Ising model on the two-leg ladder: how to share the energy among clusters

The infinite two-leg ladder consists of the integer points (x, y) with y = 0 or 1, with metric R² = x² + y². Each site has a spin σ = ±1, and H = Σ J σᵢσⱼ − Σ h σᵢ, counting each pair once, with couplings labelled by symmetry class.

class | R² | example | pairs per site
1 | 1 | (0,0) to (1,0) | 1
1′ | 1 | (0,0) to (0,1) | 1/2

Bound the ground-state energy per site, E₀, for (J₁, J₁′, h) = (6, 2, 11) and (5, −1, 1).

With spatial averages M = ⟨σ⟩ and C = ⟨σᵢσⱼ⟩, the energy per site is E = J₁C₁ + (1/2)J₁′C₁′ − hM. If a cluster's energy ε averages to E over its symmetry images, then E₀ ≥ min ε. Equal shares divide each coefficient by the number of such terms in the cluster. Optimized shares, from a linear program, move weight between terms that are congruent under the lattice's symmetries. Consistent marginals also allow differences of congruent products that are not in H, which average to zero too. Every bound is checked exactly on all states. The clusters need not be nested, and a site's letter also stands for its value.

sites | cluster | terms in M, C₁, C₁′ | states up to symmetry
4 | a (0,0), b (1,0), c (0,1), d (1,1) | 4, 2, 2 | 7
6 | a (0,0), b (1,0), c (2,0), d (0,1), e (1,1), f (2,1) | 6, 4, 3 | 24
8 | a (−1,0), b (0,0), c (1,0), d (2,0), e (−1,1), f (0,1), g (1,1), k (2,1) | 8, 6, 4 | 76
10 | a (−1,0), b (0,0), c (1,0), d (2,0), e (3,0), f (−1,1), g (0,1), k (1,1), l (2,1), m (3,1) | 10, 8, 5 | 288
12 | a (−2,0), b (−1,0), c (0,0), d (1,0), e (2,0), f (3,0), g (−2,1), k (−1,1), l (0,1), m (1,1), o (2,1), p (3,1) | 12, 10, 6 | 1072

The 4-site cluster can be checked by hand. The table below lists its states up to symmetry, with their sums of the terms in M, C₁, C₁′, and their energies.
For (6, 2, 11), equal shares for (M, C₁, C₁′) are (−11/4, 3, 1/2), which gives ε₁ ≥ −7.
For (5, −1, 1), equal shares are (−1/4, 5/2, −1/4), which gives ε₂ ≥ −11/2.

abcd | sums of its terms | 4ε₁ | 4ε₂
++++ | 4, 2, 2 | −16 | 14
+++− | 2, 0, 0 | −22 | −2
++−− | 0, 2, −2 | 20 | 22
+−+− | 0, −2, 2 | −20 | −22
+−−+ | 0, −2, −2 | −28 | −18
+−−− | −2, 0, 0 | 22 | 2
−−−− | −4, 2, 2 | 72 | 22

For (6, 2, 11), take σ = −1 only where x + y ≡ 0 mod 2 (4-site cell). Its moments (M, C₁, C₁′) are (0, −1, −1), so E₀ ≤ −7. The table gives a lowest state of each cluster under equal shares, and its lower bounds. Gaps, in brackets, are relative to the ordering energy (a uniformly random configuration’s energy minus this one’s), 7. Consistent marginals gain nothing over optimized shares on these clusters. An entry “same” repeats the bound to its left.

sites | lowest state | equal | optimized
4 | +−−+ | −7 | same
6 | +−++−+ | −26/3 (24%) | −7
8 | ++−++−++ | −15/2 (7.1%) | −7
10 | ++−+++−+−+ | −38/5 (8.6%) | −7
12 | ++−+−++−+−++ | −38/5 (8.6%) | −7

So E₀ = −7. On 6 sites equal shares pick +−++−+, which, averaged over the cluster's symmetries, gives ⟨b⟩ = −1 but ⟨a⟩ = 1, although these are congruent.

For (5, −1, 1), take σ = −1 only where x ≡ 0 mod 2 (4-site cell). Its moments are (0, −1, 1), so E₀ ≤ −11/2. Gaps, in brackets, are relative to the ordering energy, 11/2. Consistent marginals gain nothing over optimized shares on these clusters.

sites | lowest state | equal | optimized
4 | +−+− | −11/2 | same
6 | +−++−+ | −35/6 (6.1%) | −11/2
8 | +−+−+−+− | −11/2 | same
10 | +−+−++−+−+ | −57/10 (3.6%) | −11/2
12 | +−+−+−+−+−+− | −11/2 | same

So E₀ = −11/2.

The linear programs for the two largest clusters took 0.1 s on 10 sites and 1 s on 12 sites.